14 s and d bosons between the U(5) and SU(3) limits: the lowest L = 8 level

In the interacting boson model of a nucleus, 14 bosons occupy one s and five d states. With n_d the number of d bosons, d̃_m = (−1)^m d_(−m) and T_k = [d† × d̃] coupled to rank k,
H = 110 n_d − Q·Q − n_d², Q = d†s + s†d̃ − (√7/2) T₂,
in units of the quadrupole strength. Bound E, the lowest energy with angular momentum L = 8.

After allowing for any numerical error, bounds are rounded outwards (lower ones down, upper ones up), and gaps come from the printed numbers. In the pair matrices, diagonal elements are rounded down, and the others away from zero.

Q is a generator of SU(3), and Q·Q = C/2 − 3L(L + 1)/8, with the Casimir C = λ² + μ² + λμ + 3λ + 3μ. So at L = 8, H = f − 0.5 C, with f = 110 n_d − n_d² + 27, and E is at least the sum of the parts' minima. This L allows the d-boson seniorities τ = 4, 5, 6, 7, 8, … with n_d = τ, τ + 2, …, and f is least at n_d = 4, τ = 4. With C ≤ 28·31 (at λ = 28, μ = 0), E ≥ 451 − 434 ≥ 17.00.

H is also a sum over 91 pairs, once one-body terms are shared among 13 partners. On the pair states (s², d²) of spin 0, (sd, d²) of spin 2 and d² of spin 4, the pair Hamiltonian, rounded so that its lowest eigenvalues can only fall, is [−0.7693, −4.4722; −4.4722, 10.8461], [5.7884, 3.7417; 3.7417, 15.0961] and 13.3461, with lowest eigenvalues ≥ −2.2917, 4.4707 and 13.3461. So E ≥ 91·(−2.2917) ≥ −208.55. Fixing ⟨L·L⟩ = 72 gives −10.31. That optimum is no state, since its unrounded moments give ⟨|d†s − s†d̃|²⟩ ≈ −41 and ⟨T₃·T₃⟩ ≈ −0.15.

Squares of one-body operators can't be negative, so they can be subtracted from H first, as can any multiple of L·L − 72, which vanishes in this sector. The best choice, rounded, is O₁†·O₁ + 1.51 (L·L − 72), with O₁ = −0.4 d†s + 2.2 s†d̃. The pair matrices become [0.3024, −0.5367; −0.5367, 28.0224], [0.8524, 3.7417; 3.7417, 23.2124] and 0.3224, with lowest eigenvalues ≥ 0.292, 0.2428 and 0.3224. So E ≥ 91·0.2428 ≥ 22.09. Unrounded, the bound is 27.08. Reoptimized, it falls to −10.28 without the squares of rank 2, while any other one kind can be left out to these digits.

The lowest L = 8 states of the three symmetry limits, and diagonalization (351 states), give upper bounds. The relaxations' moments are uncertified.
source | bound on E | ⟨n_d⟩ | ⟨n_d²⟩ | ⟨Q·Q⟩
U(5) vibrator | ≤ 277.01 | 4.00 | 16.00 | 147.00
O(6) γ-soft rotor | ≤ 455.51 | 7.00 | 52.00 | 262.50
SU(3) rotor | ≤ 538.68 | 9.43 | 91.85 | 407.00
diagonalization | ≤ 241.23 | 4.45 | 20.45 | 227.70
with squares (30 ms) | ≥ 27.08 | 1.30 | 17.75 | 98.71
pairs and L·L (20 ms) | ≥ −10.31 | 1.82 | 25.54 | 185.42
So 27.08 ≤ E ≤ 241.23, with the lower bound from the unrounded squares, which aren't printed. Relative to the quadrupole energy 227.70, the gaps are 98% for the separate Casimirs, 110% for pairs with ⟨L·L⟩ fixed and 94% with squares. Those last two fix only the mean of L·L, and mixing 18/203 of the true L = 28 level into the L = 0 one meets that at the energy (18/203)·1214.50 + (185/203)·(−81.10) ≈ 33.78, which no positivity condition could exclude.

Two lower bounds and the upper bound, for even L up to 8:
L | Casimirs | with squares | E ≤
0 | −434.00 | −81.20 | −81.10
2 | −322.75 | −72.41 | −1.51
4 | −210.50 | −51.47 | 77.99
6 | −97.25 | −18.28 | 158.65
8 | 17.00 | 27.08 | 241.23
E(2) − E(0) lies between 8.69 and 79.69, and the ratio [E(4) − E(0)]/[E(2) − E(0)] between 0.37 and 18.31.